Temple–Kato bounds from the top down for a hindered plane rotor

A plane rotor has H = −d²/dθ² + V with V = cos 2θ − cos 4θ, on 2π-periodic functions and in units of its rotational constant. E₀ < E₁ < … are its levels among states even in θ. Starting from a crude lower bound on E₂, enclose E₁ and then E₀.

Bounds are rounded outwards (lower ones down, upper ones up), and energy variances are rounded up. Gaps and percentages come from the rounded numbers as printed.

With c = cos θ ∈ [−1, 1], V = −8c⁴ + 10c² − 2.

Without V, level n is n². Since
  V + 2 = 10c² − 8c⁴ = c²(10 − 8c²) ≥ 0
min–max gives E₂ ≥ 4 − 2 = 2.

Write η for a state's mean energy and σ² for its variance. For χ = c, (H − 2)χ = −8c⁵ + 10c³ − 3c. Averaging over the normalized measure, ⟨cⁿ⁺²⟩/⟨cⁿ⟩ = (n + 1)/(n + 2) and odd moments vanish, so ⟨c²⟩ = 1/2, ⟨c⁴⟩ = 3/8, ⟨c⁶⟩ = 5/16, ⟨c⁸⟩ = 35/128 and ⟨c¹⁰⟩ = 63/256. Then
  ‖χ‖² = ⟨c²⟩ = 1/2
  (χ, (H − 2)χ) = ⟨−8c⁶ + 10c⁴ − 3c²⟩ = −5/2 + 15/4 − 3/2 = −1/4
  ‖(H − 2)χ‖² = ⟨64c¹⁰ − 160c⁸ + 148c⁶ − 60c⁴ + 9c²⟩ = 63/4 − 175/4 + 185/4 − 45/2 + 9/2 = 1/4
so η₁ = 2 + (−1/4)/(1/2) = 3/2 and σ₁² = (1/4)/(1/2) − (1/2)² = 1/4. As (H − E₁)(H − 2) ≥ 0, E₁ ≥ 3/2 − (1/4)/(2 − 3/2) = 1.

Now E₁ ≥ 24/25 serves in Temple's inequality for the lowest level. For ψ = 1 − 4c²/5 + 2c⁴/5, Hψ = −16c⁸/5 + 52c⁶/5 − 52c⁴/5 + 18c²/5 − 2/5. With ⟨c¹²⟩ = 231/1024, ⟨c¹⁴⟩ = 429/2048 and ⟨c¹⁶⟩ = 6435/32768 as well,
  ‖ψ‖² = ⟨4c⁸/25 − 16c⁶/25 + 36c⁴/25 − 8c²/5 + 1⟩ = 7/160 − 1/5 + 27/50 − 4/5 + 1 = 467/800
  (ψ, Hψ) = ⟨−32c¹²/25 + 168c¹⁰/25 − 392c⁸/25 + 504c⁶/25 − 336c⁴/25 + 98c²/25 − 2/5⟩ = −231/800 + 1323/800 − 343/80 + 63/10 − 126/25 + 49/25 − 2/5 = −41/400
  ‖Hψ‖² = ⟨256c¹⁶/25 − 1664c¹⁴/25 + 4368c¹²/25 − 5984c¹⁰/25 + 928c⁸/5 − 416c⁶/5 + 532c⁴/25 − 72c²/25 + 4/25⟩ = 1287/640 − 5577/400 + 63063/1600 − 11781/200 + 203/4 − 26 + 399/50 − 36/25 + 4/25 = 89/3200
so η = (−41/400)/(467/800) = −82/467 and σ² = (89/3200)/(467/800) − (82/467)² < 0.0169. Thus E₀ ≥ −82/467 − 0.0169/(24/25 + 82/467) > −0.19048.

Since E₀ ≤ −82/467, also (H + 82/467)(H − E₁) ≥ 0, and χ gives Kato's E₁ ≤ 3/2 + (1/4)/(3/2 + 82/467) = 2581/1565 < 1.64921.

So −0.19048 ≤ E₀ ≤ −0.17558, a gap of 0.82% of the zero-point energy (1.82). Numerically (uncertified) E₀ ≈ −0.176496. On the same scale the lower bound misses it by 0.77%, and the upper by 0.050%. The interval 1.00000 ≤ E₁ ≤ 1.64921, around the numerical 1.489347, is 39% of the numerical spacing.